Bounds on the lowest ²B₂ and ⁴B₂ levels of He₃³⁺ (isosceles triangle with apex angle 150°, R = 1.25 bohr)

Three electrons move in the continuum around fixed nuclei: He(1) and He(3) are each a distance R from He(2), at an angle of 150°, where R = 1.25. In atomic units Ĥ = h₁ + h₂ + h₃ + 1/r₁₂ + 1/r₁₃ + 1/r₂₃, with h = −∇²/2 − 2/r_He(1) − 2/r_He(2) − 2/r_He(3). Energies omit the nuclear repulsion, 2·4/1.25 + 4/2.415 ≈ 8.056. The point group is C2v, with He(1) at (0, 1.21, −0.11), He(2) at (0, 0, 0.22) and He(3) at (0, −1.21, −0.11). In each of the sectors ²B₂ (transforming like y) and ⁴B₂, the levels are E₀ ≤ E₁ ≤ …, with each multiplet counted once. Enclose E₀.

Bounds are rounded outwards (lower ones and ρ down, upper ones up). Percentage gaps come from the printed numbers.

The simplest bound unites the centres. With the hydrogen-like g_A = −∇²/2 − 6/r_A, h = (1/3)g_He(1) + (1/3)g_He(2) + (1/3)g_He(3), so dropping the repulsion and filling each g's shells gives at least −40.5 for doublets (1s² 2s) and −27 for quartets (1s 2s 2p). The states of h below −0.81 are counted by the eigenvalues above 1 of its Birman–Schwinger kernel. Expanding that in 1950 Sturmians, with a bound on the rest, shows that eigenvalue number 32 is at most 0.971, so there are only 31: 13×a₁ + 8×b₂ + 7×b₁ + 3×a₂. Gaussian orbitals |i⟩ approximate those, and 5×a₁ + 3×b₁ + 3×b₂ + a₂ more allow for correlation. Bounds on their residuals prove h ≥ Σ eᵢ|i⟩⟨i| − 0.81(1 − P), where P projects on all 43. These are the main ones used below, with their radius about the centre of charge, their mean inverse distance from each kind of centre (which shows where they sit) and their e:

orbital | √⟨r²⟩ | ⟨1/r_He(1)⟩ | ⟨1/r_He(2)⟩ | e
1a₁ | 0.899 | 0.95 | 1.85 | −5.364
1b₂ | 1.34 | 1.31 | 0.85 | −4.332
2a₁ | 1.38 | 1.15 | 1.28 | −3.504
1b₁ | 1.52 | 0.63 | 0.83 | −2.705
3a₁ | 1.6 | 0.66 | 0.82 | −2.664
4a₁ | 2.1 | 0.55 | 0.64 | −2.128
2b₂ | 2.0 | 0.61 | 0.61 | −1.963
1a₂ | 2.1 | 0.59 | 0.57 | −1.928
3b₂ | 2.7 | 0.53 | 0.49 | −1.791
5a₁ | 2.4 | 0.45 | 0.52 | −1.615

Without repulsion a configuration has its bare energy, the sum of its e. Bazley's projection restores part of the repulsion: by Cauchy–Schwarz, 1/r₁₂ is at least the operator that is (Q r₁₂ Q)⁻¹ on a set Q of orbital pairs and 0 elsewhere. One use of it is to split Ĥ into pairs, as half the sum of hᵢ + hⱼ + 2/rᵢⱼ. Each term is then above −8.497 (³B₂) as a triplet and −8.874 (¹A₁) as a singlet. That gives (3/4)(−8.497 − 8.874) ≥ −13.029 for doublets, which have on average 3/2 pairs of each kind, and (3/2)(−8.497) ≥ −12.746 for quartets, whose three pairs are all triplets. With the three projected repulsions kept together, a state with an electron outside P is only known to lie above the other two electrons' bound plus that electron's −0.81. That is a ceiling on the bounds, at −9.718 − 0.81 = −10.528 for doublets and −9.077 − 0.81 = −9.887 for quartets. With all pairs in Q, the sectors with the lowest bounds are:

sector | lowest configuration | bare | configurations | E₀ ≥
²B₂ | (1a₁)² 1b₂ | −5.364 − 5.364 − 4.332 = −15.060 | 6720 | −12.665
²A₁ | (1a₁)² 2a₁ | −5.364 − 5.364 − 3.504 = −14.232 | 7084 | −11.959
²B₁ | (1a₁)² 1b₁ | −5.364 − 5.364 − 2.705 = −13.433 | 6524 | −11.178
²A₂ | (1a₁)² 1a₂ | −5.364 − 5.364 − 1.928 = −12.656 | 6160 | −10.687
⁴B₂ | 1a₁ 1b₂ 2a₁ | −5.364 − 4.332 − 3.504 = −13.200 | 3129 | −11.355
⁴A₂ | 1a₁ 1b₂ 1b₁ | −5.364 − 4.332 − 2.705 = −12.401 | 2996 | −10.609
⁴A₁ | 1a₁ 1b₂ 2b₂ | −5.364 − 4.332 − 1.963 = −11.659 | 3164 | −10.074
⁴B₁ | 1a₁ 1b₂ 1a₂ | −5.364 − 4.332 − 1.928 = −11.624 | 3052 | −10.055

The next bare energies in ²B₂ are 1a₁ 1b₂ 2a₁ at −13.200, (1a₁)² 2b₂ at −12.691 and (1a₁)² 3b₂ at −12.519. The next bare energies in ⁴B₂ are 1a₁ 1b₂ 3a₁ at −12.360, 1a₁ 1b₂ 4a₁ at −11.824 and 1a₁ 1b₂ 5a₁ at −11.311. With Q limited to pairs of the lowest orbitals (25 s in all), the ceiling and the first two levels' bounds are:

orbitals | ²B₂ ceiling | E₀ ≥ | E₁ ≥ | ⁴B₂ ceiling | E₀ ≥ | E₁ ≥
2 | −10.636 | −12.880 | −12.636 | −9.941 | −12.636 | −11.796
3 | −10.602 | −12.818 | −11.772 | −9.917 | −11.772 | −11.485
4 | −10.598 | −12.814 | −11.772 | −9.917 | −11.772 | −11.485
6 | −10.583 | −12.792 | −11.737 | −9.913 | −11.478 | −10.719
9 | −10.580 | −12.768 | −11.120 | −9.905 | −11.450 | −10.711
13 | −10.575 | −12.762 | −11.115 | −9.904 | −11.442 | −10.636
31 | −10.566 | −12.742 | −10.998 | −9.899 | −11.417 | −10.614
37 | −10.555 | −12.719 | −10.975 | −9.898 | −11.406 | −10.602
43 | −10.528 | −12.665 | −10.883 | −9.887 | −11.355 | −10.575

For a normalized ψ of K symmetrized correlated Gaussians, λ = ⟨Ĥ⟩ is an upper bound and r = (Ĥ − λ)ψ is the residual. If λ < ρ ≤ E₁, then (Ĥ − E₀)(Ĥ − ρ) ≥ 0, which gives Temple's E₀ ≥ λ − ‖r‖²/(ρ − λ). Even with half its kinetic energy, h is certified to stay above −7.7. So with T the electrons' kinetic energy and any s > 0, Ĥ + c ≥ (T + s)/2 for c = 23.1 + s/2. Dividing the product by Ĥ + c discounts the residual's short wavelengths, and gives the weighted bound E₀ ≥ λ − μ(ρ + c)/(ρ − λ) for a certified μ ≥ 2⟨r|(T + s)⁻¹|r⟩. Both norms are rounded up far enough to cover the rounding of λ.

²B₂ has ρ = −10.883, s = 5 and c = 25.6:

K | λ | ‖r‖² | μ | Temple's bound | weighted bound | seconds
4 | −12.365 | 13.4 | 0.320 | −21.41 | −15.543 | 0.1
8 | −12.488 | 10.6 | 0.162 | −19.10 | −13.974 | 0.3
16 | −12.545 | 7.24 | 0.0671 | −16.91 | −13.140 | 0.8
32 | −12.572 | 4.68 | 0.0225 | −15.35 | −12.769 | 2.4
64 | −12.5803 | 2.51 | 0.00598 | −14.06 | −12.6322 | 11
128 | −12.5825 | 1.36 | 0.00146 | −13.383 | −12.5952 | 38
256 | −12.58304 | 0.711 | 0.000281 | −13.002 | −12.58548 | 160

In the last row ρ − λ = 1.70004, so the weighted bound subtracts 0.000281·14.717/1.70004 ≤ 0.00244.

⁴B₂ has ρ = −10.575, s = 5 and c = 25.6:

K | λ | ‖r‖² | μ | Temple's bound | weighted bound | seconds
4 | −11.173 | 12.8 | 0.206 | −32.6 | −16.349 | 0.1
8 | −11.253 | 9.71 | 0.0925 | −25.6 | −13.303 | 0.3
16 | −11.296 | 5.87 | 0.0322 | −19.44 | −11.968 | 1.1
32 | −11.310 | 3.35 | 0.00963 | −15.87 | −11.507 | 3.4
64 | −11.3144 | 1.85 | 0.00244 | −13.82 | −11.3640 | 14
128 | −11.3153 | 0.901 | 0.000542 | −12.54 | −11.3264 | 47
256 | −11.31552 | 0.538 | 0.000128 | −12.043 | −11.31812 | 180

In the last row ρ − λ = 0.74052, so the weighted bound subtracts 0.000128·15.025/0.74052 ≤ 0.00260.

Here are the lower bounds together. In brackets is each one's gap to the best upper bound, relative to the ionization energy (the ion's ground energy, from a separate trial function, less this level's upper bound: −9.668 + 12.583 = 2.915 for ²B₂) and the mean electron repulsion (1.810 for ⁴B₂).

method | ²B₂ | ⁴B₂
united centres | −40.5 (958%) | −27 (867%)
bare | −15.060 (85%) | −13.200 (104%)
pairs | −13.029 (15%) | −12.746 (79%)
Bazley, 43 orbitals | −12.665 (2.8%) | −11.355 (2.2%)
Temple | −13.002 (14%) | −12.043 (40%)
weighted | −12.58548 (0.084%) | −11.31812 (0.14%)
E₀ ∈ | [−12.58548, −12.58304] | [−11.31812, −11.31552]

⁴B₂ − ²B₂ is in [1.26492, 1.26996], and the first row whose bound on ⁴B₂ proves that order is "Bazley, 43 orbitals". Adding at least 8.056 for the centres puts ²B₂ above −4.530, at least 1.470 above separated ground-state He⁺ + He⁺ + He⁺ (−2 − 2 − 2 = −6). Adding at least 8.056 for the centres puts ⁴B₂ above −3.263, at least 2.737 above separated ground-state He⁺ + He⁺ + He⁺. The lowest doublet is ²B₂, as the same methods give ²A₁ ≥ −11.959, ²B₁ ≥ −11.178 and ²A₂ ≥ −10.687. The lowest quartet is ⁴B₂, as the same methods give ⁴A₂ ≥ −10.609, ⁴A₁ ≥ −10.074 and ⁴B₁ ≥ −10.055. The last trial functions have these means, which are not bounds (Σ runs over the electrons or their pairs, and equivalent centres are averaged):

state | kinetic energy | r₁₂ | Σ1/rᵢⱼ | Σ1/r_He(1) | Σ1/r_He(2)
²B₂ | 6.088 | 1.69 | 2.258 | 3.252 | 3.960
⁴B₂ | 7.798 | 1.96 | 1.810 | 3.331 | 3.800